⁸⁷Rb in the f5/2–p3/2–p1/2–g9/2 shell model with a contact force, spin 5/2

⁸⁷Rb is modelled as nine protons outside an inert ⁷⁸Ni core, in the finite basis of the orbits 0f5/2, 1p3/2, 1p1/2 and 0g9/2 at ε = 0, 1.1, 2.5 and 4 MeV. They interact only through the contact force −C b³ δ(r₁ − r₂), for oscillator orbitals of length b, with C = 60 MeV. Bound E, the lowest of the 3,185 levels with spin I = 5/2 and either parity.

Bounds are rounded outwards (lower ones down, upper ones up). Gaps come from the printed numbers.

Some diagonal elements of the interaction V, in MeV:
f5/2–f5/2, J = 0, 2, 4: −2.19, −0.50, −0.21
f5/2–p3/2, J = 1…4: 0, −0.14, 0, −0.47
f5/2–p1/2, J = 2, 3: −0.49, 0
p3/2–p3/2, J = 0, 2: −2.16, −0.43
p3/2–p1/2, J = 1, 2: 0, −0.86
p1/2–p1/2, J = 0: −1.08
Between J = 0 pairs in f5/2, p3/2, p1/2, g9/2, V ≈ [−2.19, −1.01, −0.71, −2.35; −1.01, −2.16, −1.53, −1.21; −0.71, −1.53, −1.08, −0.85; −2.35, −1.21, −0.85, −2.87].

Average over all determinants of (f5/2)⁶ (p3/2)³. Pair counts times means of the unrounded V are 15·(−0.438) for f5/2–f5/2, 18·(−0.205) for f5/2–p3/2 and 3·(−0.720) for p3/2–p3/2. With Σε = 3.3, this centroid, taken without regard to spin, is −9.12.

H is the sum over 36 pairs of V + (ε₁ + ε₂)/8, whose lowest eigenvalues are at least −5.684 (J = 0⁺), −1.590 (J = 0⁺), −1.580 (J = 2⁺) and −0.598 (J = 4⁺). So E ≥ 36·(−5.684) ≥ −204.63. By Sasaki's bound one pair state holds at most (9 − 1)/2 = 4 pairs, so filling the multiplets gives E ≥ 4·(−5.684) + 4·(−1.590) + 20·(−1.580) + 8·(−0.598) ≥ −65.48.

Minimizing ⟨H⟩ over two-body density matrices that obey necessary conditions gives a lower bound. Coupled to good angular momentum, the matrix has 65 entries, with ⟨I²⟩ = 35/4 (which fixes the spin only on average). D, Q and G require ⟨O†O⟩ ≥ 0 for O = aa, a†a† and a†a, and T1 and T2 require ⟨O†O + OO†⟩ ≥ 0 for a†a†a† and a†a†a, in blocks labelled by the rank and parity of O. Where a row's optimum clearly violates a block not yet imposed, one is named.
conditions | blocks, largest size | E ≥ | gap | violated eigenvalue | time
D | 13, 6 | −131.78 | 5054% | G(1⁺): −4.9 | 30 ms
DQ | 26, 6 | −127.35 | 4868% | G(1⁺): −3.5 | 50 ms
DG | 29, 9 | −14.63 | 132% | Q(0⁺): −0.38 | 80 ms
DQG | 42, 9 | −14.59 | 130% | T2(3/2⁻): −0.060 | 0.1 s
+T1 | 63, 16 | −14.57 | 129% | T2(3/2⁻): −0.034 | 0.2 s
+T2 | 88, 50 | −14.11 | 110% | – | 1 s
From above, diagonalization in the better parity sector (16,763 states, 0.9 s) gives −11.50. So −14.11 ≤ E ≤ −11.50 MeV, with the lower bound from the +T2 row, whose own certificate isn't printed. Gaps to that upper bound are shares of 2.38 MeV, the trial state's gain below the centroid.

In the trial state, the DQG certificate's squares make up its gap of 3.09 MeV (G 92%, D 8%, Q under 1%). Of its 16 G blocks, these matter most. Listed, from unrounded values, are the lowest eigenvalue at the DQ optimum, the MeV lost if the block is dropped, its squares' value in the trial state, and the main transitions in its leading square.
block | eigenvalue | loss | value | transitions
(1⁺) | −3.50 | 5.8 | 0.86 | 37% f5/2→f5/2, 36% g9/2→g9/2, 8% p1/2→p1/2
(3⁺) | −3.50 | 0.75 | 0.85 | 94% g9/2→g9/2
(2⁻) | −2.17 | 0.44 | 0.23 | 90% g9/2→f5/2, 10% f5/2→g9/2
(3⁻) | −1.53 | 0.14 | 0.13 | 50% g9/2→p3/2, 40% g9/2→f5/2, 8% p3/2→g9/2
(5⁻) | −1.53 | 0.084 | 0.10 | 46% g9/2→f5/2, 24% g9/2→p1/2, 17% g9/2→p3/2
(4⁻) | −1.53 | 0.076 | 0.15 | 71% g9/2→f5/2, 17% g9/2→p1/2, 5% p1/2→g9/2
(2⁺) | −3.50 | 0.036 | 0.50 | 55% p1/2→f5/2, 21% p3/2→f5/2, 11% f5/2→p3/2

The orbits' occupations (uncertified), and the number of pairs in the fullest J = 0 state:
optimum | f5/2 | p3/2 | p1/2 | g9/2 | pairs
DQ | 3.00 | 2.00 | 1.00 | 3.00 | 22.63
DQG | 4.89 | 2.50 | 0.59 | 1.03 | 2.14
+T1 | 4.84 | 2.52 | 0.61 | 1.03 | 2.17
+T2 | 4.85 | 2.57 | 0.66 | 0.92 | 2.10
diagonalization | 4.47 | 3.06 | 0.74 | 0.73 | 1.64

The lowest level of each of these spins, with the same H, has these two lower bounds and upper bound:
I | DQG | +T2 | E ≤
1/2 | −14.87 | −14.43 | −11.68
3/2 | −14.77 | −14.32 | −11.85
5/2 | −14.59 | −14.11 | −11.50
7/2 | −14.34 | −13.80 | −8.17
9/2 | −14.00 | −13.35 | −10.61
11/2 | −13.59 | −12.78 | −7.10
13/2 | −13.10 | −12.08 | −7.38
These figures can't order I = 1/2, 5/2, 7/2, 9/2, 11/2 or 13/2 against I = 3/2.